A two-dimensional exciton with Rashba coupling in both bands

In effective atomic units, H = ½p² + 0.25(σ_xp_y − σ_yp_x) + 0.2(τ_xp_y − τ_yp_x) − 1/r describes the relative motion at zero total momentum, with Pauli matrices σ and τ for the two carriers and no exchange. Enclose E, the lowest level with J_z = L_z + (σ_z + τ_z)/2 = 1, in the 2D continuum.

Bounds are rounded outwards (lower ones down, upper ones up), and each ε up to which W ≥ 0 is proved is rounded down. Gaps and percentages come from the printed numbers.

Without the attraction, H₀ has the lowest band ½p² − √((0.45p_y)² + (0.45p_x)²). Its minimum is at |p| = 0.45, where the energy is E₀ = −0.45²/2 = −0.10125.

Absorbing the coupling into a matrix gauge field costs at most (0.2025 + 0.2025)/2, so the diamagnetic inequality gives E ≥ −2 − 0.2025 = −2.2025. Giving 0.405p² to the attraction puts its lowest level in this sector, n = 1/2, at −2/0.81. Then the band of H₀ − 0.405p² starts at −0.45²/0.38 = −81/152. Together, E ≥ −3.003. From above, the trial function e^(−λr) with n, m, spin = 1/2, 0, ↑↑ has ⟨H⟩ = 0.5λ² − 2λ, and λ = 2 gives E ≤ −2.

To prove E ≥ ε, show that H − ε has no negative eigenvalue. For a share t of the kinetic energy, write H − ε = [t(p² + λ²)/2 − 1/r] + W. The bracket is diagonal in the Sturmians, which are Coulomb functions with the common exponent λ and ⟨1/r⟩ = 1. Its entries are tλn − 1, with n = radial nodes + |m| + ½, so only the first few are negative. If W ≥ 0, then W ≥ WP(PWP)⁻¹PW for any projector P (Aronszajn), and with P on a few Sturmians that leaves a finite matrix. For one function φ, with w = ⟨s, Wφ⟩ on each Sturmian s, the determinant changes sign, so that one negative eigenvalue is lifted, if ⟨φ, Wφ⟩ + Σw²/(tλn − 1) < 0. Sturmians left out of a table have w = 0.

Take t = 0.8, λ = 2 and ε = −2.13. Then the band of H₀ − 0.4p² starts at −0.45²/0.4 = −0.50625. That is at least ε + tλ²/2 = −0.53, so W ≥ 0. For the single Sturmian φ with n, m, spin = 1/2, 0, ↑↑,
  Wφ = [0.2/r + 0.13 + 0.25(σ_xp_y − σ_yp_x) + 0.2(τ_xp_y − τ_yp_x)]φ.
The table has each operator's element between s and φ at λ = 1. By scaling, w is their sum with the weights 0.13/2 = 0.065, 0.25 and 0.2, plus 0.2 for s = φ.
s (n, m, spin) | overlap | σ_xp_y − σ_yp_x | τ_xp_y − τ_yp_x | w | tλn − 1 | w²/(tλn − 1)
1/2, 0, ↑↑ | 1/2 | 0 | 0 | 0.2325 | −0.2 | −0.2703
3/2, 0, ↑↑ | −1/2 | 0 | 0 | −0.03250 | 1.4 | 7.5e-4
3/2, 1, ↑↓ | 0 | 0 | √2/2 | 0.1414 | 1.4 | 0.01428
3/2, 1, ↓↑ | 0 | √2/2 | 0 | 0.1768 | 1.4 | 0.02233
The last column and ⟨φ, Wφ⟩ = 0.2325 add up to −4.4e-4 < 0. That lifts the bracket's only negative entry, so E ≥ −2.13.

A mixture φ = Σ c·s does better, at t = 0.79, λ = 2 and ε = −2.11. Then the band of H₀ − 0.395p² starts at −0.45²/0.42 = −27/56. That covers ε + tλ²/2 = −0.53. With ⟨X⟩ for ⟨s, Xφ⟩ at λ = 2,
  w = ⟨s, Wφ⟩ = 0.42·n·c + 0.11⟨1⟩ + 0.25⟨σ_xp_y − σ_yp_x⟩ + 0.2⟨τ_xp_y − τ_yp_x⟩.
s (n, m, spin) | c | ⟨1⟩ | ⟨σ_xp_y − σ_yp_x⟩ | ⟨τ_xp_y − τ_yp_x⟩ | w | tλn − 1 | w²/(tλn − 1)
1/2, 0, ↑↑ | 15 | 3.750 | −0.7071 | −0.7071 | 3.244 | −0.21 | −50.11
3/2, 0, ↑↑ | 0 | −3.750 | 0 | 0 | −0.4125 | 1.37 | 0.12
3/2, 1, ↑↓ | −1 | −0.75000 | 0 | 10.607 | 1.409 | 1.37 | 1.449
3/2, 1, ↓↑ | −1 | −0.7500 | 10.61 | 0 | 1.940 | 1.37 | 2.747
5/2, 0, ↑↑ | 0 | 0 | 0.7071 | 0.7071 | 0.3182 | 2.95 | 0.034
5/2, 1, ↑↓ | 0 | 0.4330 | 0 | 0 | 0.04763 | 2.95 | 7.7e-4
5/2, 1, ↓↑ | 0 | 0.4330 | 0 | 0 | 0.04763 | 2.95 | 7.7e-4
5/2, 2, ↓↓ | 0 | 0 | −1.732 | −1.732 | −0.7794 | 2.95 | 0.21
Here Σ cw = 45.31 and the last column sums to −45.55. Their total is negative, so E ≥ −2.11.

Now P takes all Sturmians with n ≤ N. The upper bound is Rayleigh–Ritz's in the same shells, with its own λ, and both are checked in interval arithmetic.
N | functions | λ | t | lower | upper | gap/binding | seconds, given λ
1/2 | 1 | 2.1 | 0.76 | −2.130 | −2.00 | 0.065 | 0.007
3/2 | 4 | 2.1 | 0.76 | −2.10457 | −2.1000 | 0.0023 | 0.008
5/2 | 8 | 2.1 | 0.76 | −2.1041817 | −2.104143 | 1.9e-5 | 0.007
9/2 | 16 | 2.1 | 0.76 | −2.1041765241 | −2.1041765150 | 4.5e-9 | 0.008
The binding energy obeys 2.0029265150 ≤ E₀ − E ≤ 2.0029265241, and relative gaps use its lower end. The earlier lower bounds fall short of the best upper one by 4.9% (diamagnetic inequality), 45% (shared kinetic energy), 1.3% (one-function projection) and 0.29% (mixture).

Perturbation theory from −2 adds −0.1025 (|m| = 1) at second order. Its total, −2.10250, is above the best upper bound by 0.084% of the binding energy.

At N = 5/2 and λ = 2.1, a small t leaves more Sturmians with tλn < 1, and a large t makes W ≥ 0 fail sooner:
t | 1/(tλ) | W ≥ 0 is proved up to ε = | lower
0.08 | 5.95 | −0.287 | none found
0.2 | 2.38 | −0.568 | −2.10457
0.4 | 1.19 | −1.051 | −2.104244
0.76 | 0.627 | −2.098 | −2.1041817
0.88 | 0.541 | −2.785 | −2.785

The best Ritz function's moments (uncertified), with the first trial's in brackets, are ⟨1/r⟩ ≈ 4.00 (4.00), ⟨r⟩ ≈ 0.501 (0.500), ⟨σ_xp_y − σ_yp_x⟩ ≈ −0.510 (0), ⟨τ_xp_y − τ_yp_x⟩ ≈ −0.420 (0), ⟨σ_z⟩ ≈ 0.953 (1.00) and ⟨σ·τ⟩ ≈ 0.998 (1.00). The weights of abs(m) = 0, 1 and 2 are 0.9617, 0.0372 and 0.0011.

Other levels, bounded the same way:
sector | level | lower | upper | level − E ≥ | ≤
J_z = 0, even mirror parity | 1 | −2.1958 | −2.1957 | −0.0917 | −0.0915
J_z = 0, odd mirror parity | 1 | −2.0025 | −2.0024 | 0.1016 | 0.1018
J_z = 2 | 1 | −0.4067 | −0.4066 | 1.6974 | 1.6976

The sector's lowest level of H + g(σ_xp_y − σ_yp_x) is concave in g, and its slope is the mean ⟨σ_xp_y − σ_yp_x⟩. So the chords between lower bounds at ±g and E ≤ −2.1041765150 enclose that mean.
g | lower at g | lower at −g | mean ≥ | ≤
0.07 | −2.1445615347 | −2.0733211613 | −0.58 | −0.44
0.007 | −2.1077919964 | −2.1006563972 | −0.517 | −0.502
0.0008 | −2.1045849019 | −2.1037693917 | −0.5105 | −0.5089